Closed-form bounds for a C₂₃H₁₇ radical with four hexagons in the Hubbard model

The molecule is C₂₃H₁₇, with the SMILES C=Cc1ccccc1[CH]c1cccc2cc3ccccc3cc12. Its 23 carbons, numbered in that order, have one π orbital each, and the 26 bonds are 1–2–…–23, 3–8, 10–23, 14–23 and 16–21. The Hamiltonian is H = −t Σ hᵢⱼ + U Σ nᵢ↑nᵢ↓, where hᵢⱼ = Σσ (c†ᵢσ cⱼσ + h.c.) hops along a bond. Here t = 1 and U = 12, so energies are in units of t.

We bracket E₀, the lowest energy of this finite lattice model with 23 π electrons, from the bond graph and its spectrum. Working figures are rounded, while bounds come from interval arithmetic.

Bounds are rounded outwards (lower ones down, upper ones up), and working figures to the nearest. Gaps and percentages come from the printed bounds, and a percentage after “at least” is rounded down.

The graph is bipartite, with the 12 atoms 1, 3, 5, 7, 9, 11, 13, 15, 17, 19, 21 and 23 on one sublattice and 11 on the other, so by Lieb's theorem the ground state has spin 1/2. Its adjacency matrix A has one zero eigenvalue, and the others are ±x, where y = x² solves y¹¹ − 26y¹⁰ + 289y⁹ − … − 232 = 0. So x = 2.45886, 2.25165, 2.03172, 1.55581, 1.41421 (twice), 1.26046, 1 (twice), 0.71824 and 0.48069. Dropping the repulsion gives E₀ ≥ −2Σx ≥ −31.172.

At half filling the repulsion equals 6Σ(nᵢ − 1)². Shared equally among each atom's bonds, it leaves 26 dimers, whose lowest states are singlets at w/2 − √(w²/4 + 4), with w the mean of 12/degree over the two ends.

degrees | bonds | w | energy ≥
1 and 2 | 1 | 9 | −0.4245
2 and 2 | 8 | 6 | −0.6056
2 and 3 | 13 | 5 | −0.7016
3 and 3 | 4 | 4 | −0.8285

These add up to −17.7041. Give each atom all of its repulsion and half of each hop. Its d neighbours act as one orbital with hopping √d/2, so that star's lowest energy is 3 − √(9 + d). With one of degree 1, 15 of degree 2 and seven of degree 3, E₀ ≥ −0.1623 − 15×0.3167 − 7×0.4642 = −8.1622.

Langer and Mattis's bound splits H − 69 by spin, into two copies of Tσ + 3Σsᵢ(nᵢσ − ½), where Tσ is one spin's hopping and sᵢ = 2nᵢ,−σ − 1 = ±1 is conserved. With s the diagonal matrix of those signs, each is at least −½tr√(A² + 9 − 3(As + sA)). Changing sign on one sublattice reverses only the last term, so by concavity it can be dropped:
E₀ ≥ 69 − tr√(A² + 9) ≈ 69 − 2(3.8789 + 3.7510 + 3.6232 + 3.3794 + 2×3.3166 + 3.2540 + 2×3.1623 + 3.0848 + 3.0383) − 3 = −7.9348, and the certified bound is E₀ ≥ −7.935.

For upper bounds, let the two spins fill the negative levels of −A with opposite staggered potentials ±Δ. At Δ = 5.8, with ω = √(x² + Δ²), each eigenvalue ±x contributes −x²/ω to the hopping energy and Δ/ω to the total staggered moment.

x | eigenvalues | ω | x²/ω | Δ/ω
2.45886 | 2 | 6.29968 | 0.95973 | 0.92068
2.25165 | 2 | 6.22173 | 0.81487 | 0.93222
2.03172 | 2 | 6.14556 | 0.67169 | 0.94377
1.55581 | 2 | 6.00504 | 0.40309 | 0.96586
1.41421 | 4 | 5.96992 | 0.33501 | 0.97154
1.26046 | 2 | 5.93538 | 0.26768 | 0.97719
1.00000 | 4 | 5.88558 | 0.16991 | 0.98546
0.71824 | 2 | 5.84430 | 0.08827 | 0.99242
0.48069 | 2 | 5.81989 | 0.03970 | 0.99658
0.00000 | 1 | 5.80000 | 0.00000 | 1.00000

The hopping energy is −8.50974, and the moment per atom is m = 0.968932. Each atom's double occupancy is (1 − mᵢ²)/4, and uneven moments only lower the total, so this spin-density wave's repulsion is at most 69(1 − m²) ≈ 4.22078, and E₀ ≤ −4.288. A self-consistent unrestricted determinant reaches −4.292, with |n↑ − n↓| = 0.99 (1), 0.97 (2, 4, 5, 6, 7, 9, 11, 12, 13, 15, 17, 18, 19, 20, 22) and 0.96 (3, 8, 10, 14, 16, 21, 23) on the atoms in brackets.

A product of singlets puts the six-electron ground state on the hexagons {3, 4, 5, 6, 7, 8}, {10, 11, 12, 13, 14, 23} and {16, 17, 18, 19, 20, 21} (at most −1.3998 each) and the two-electron one on 1–2 (6 − √40 = −0.3246), and leaves one electron on each of atoms 9, 15 and 22. The other seven bonds average to zero, so E₀ ≤ −4.523.

With the product of singlets, −7.935 ≤ E₀ ≤ −4.523, a gap of 75% of that state's binding energy from separate atoms. A matrix-product state of bond dimension 200 reaches −5.640, so at least 32% of that gap is on the upper side. The ground state is also a trial state at any other U′, with energy E₀ + (U′ − 12)D, where D = Σ⟨nᵢ↑nᵢ↓⟩. Langer and Mattis's bound is −12.706 at U′ = 6.5 and −3.647 at U′ = 28, so (−3.647 + 5.640)/16 ≤ D ≤ (−5.640 + 12.706)/5.5. The mean double occupancy D/23 therefore lies between 0.005 and 0.056.